The mass polarization in the lowest ⁴Pᵉ level of Ar¹⁵⁺, from bounds on energies

Ar¹⁵⁺ has three electrons around a clamped point nucleus of charge Z = 18. In the continuum, H = Σᵢ(pᵢ²/2 − 18/rᵢ) + Σᵢ<ⱼ 1/rᵢⱼ hartree. The sector ⁴Pᵉ has spin 3/2, L = 1 and even parity, with multiplets at E₁ ≤ E₂ ≤ …. Enclose the mean of A = Σᵢ<ⱼ pᵢ·pⱼ in the exact state at E₁.

Bounds, including those on the percentage change in the shift, are rounded outwards (lower ones down, upper ones up). Widths and that change come from the printed bounds.

Let E(s) be the lowest ⁴Pᵉ level of H + sA. Using the exact state as a trial function for it gives E(s) ≤ E₁ + s⟨A⟩. So an upper bound on E₁ and a lower bound on E(s) confine ⟨A⟩, from below if s > 0 and from above if s < 0. With 300 Gaussians exp(−Σ aᵢⱼ rᵢ·rⱼ) times one component of u × v, with u and v linear in the rᵢ, projected on ⁴Pᵉ, E₁ ≤ −232.236290. That state has ⟨A⟩ = −43.11, which isn't a bound. A separate calculation gives E₁ ≥ −232.237 and E₂ ≥ −213.061.

With T the kinetic energy, (Σpᵢ)² ≥ 0 gives A ≥ −T, and Σ(pᵢ − pⱼ)² ≥ 0 gives A ≤ 2T. The virial theorem has ⟨T⟩ = −E₁, so for free −232.237 ≤ ⟨A⟩ ≤ 464.474.

Temple's inequality for H + sA needs a lower bound ρ on its second level. The kinetic energy T + sA is at least (1 − s)T for s > 0, and (1 − 2|s|)T for s < 0. By dilation, −213.061 divided by the same factor will do. It sinks to −232.236290 at s = 0.083 and s = −0.041, which limits the steps. We reoptimize the Gaussians for each s, and use the form of the inequality that weights the residual by inverse kinetic energy, in ball arithmetic. The sixth column is the width of E(s)'s enclosure divided by the size of s.
s | ρ | E(s) ≤ | E(s) ≥ | ⟨A⟩ | width per step | seconds
−0.02 | −221.939 | −231.410308 | −231.410789 | ≤ −41.27 | 0.024 | 20
−0.005 | −215.214 | −232.023025 | −232.023307 | ≤ −42.596 | 0.056 | 21
−0.002 | −213.917 | −232.150440 | −232.150686 | ≤ −42.802 | 0.12 | 20
−0.0005 | −213.275 | −232.214759 | −232.214997 | ≤ −42.586 | 0.48 | 19
0.0005 | −213.168 | −232.257866 | −232.258106 | ≥ −43.632 | 0.48 | 18
0.002 | −213.488 | −232.322868 | −232.323113 | ≥ −43.412 | 0.12 | 20
0.005 | −214.132 | −232.454102 | −232.454360 | ≥ −43.614 | 0.052 | 21
0.02 | −217.410 | −233.135045 | −233.135337 | ≥ −44.96 | 0.015 | 19

The best steps are 0.002 and −0.002, so −43.412 ≤ ⟨A⟩ ≤ −42.802, a width of 0.26% of the kinetic energy. At s = 0 the same inequality gives E₁ ≥ −232.236532, a width of only 2.4×10⁻⁴. The upper bounds at s = 0 and ±0.02 bend as −91s², so a step costs about 91|s| + 2.4×10⁻⁴/|s|. That is least at |s| = 0.0016, where the two sides add up to 0.59, against the actual 0.61.

To first order a nucleus of mass M shifts the level by ⟨(Σpᵢ)²⟩/2M = (−E₁ + ⟨A⟩)/M. With −232.236532 ≤ E₁ ≤ −232.236290, the numerator lies in [188.82, 189.44]. In this level, 1s2p² at large Z, the momenta are proved to be opposed on average, which takes 18.43 to 18.70% from the shift that reduced masses alone would give.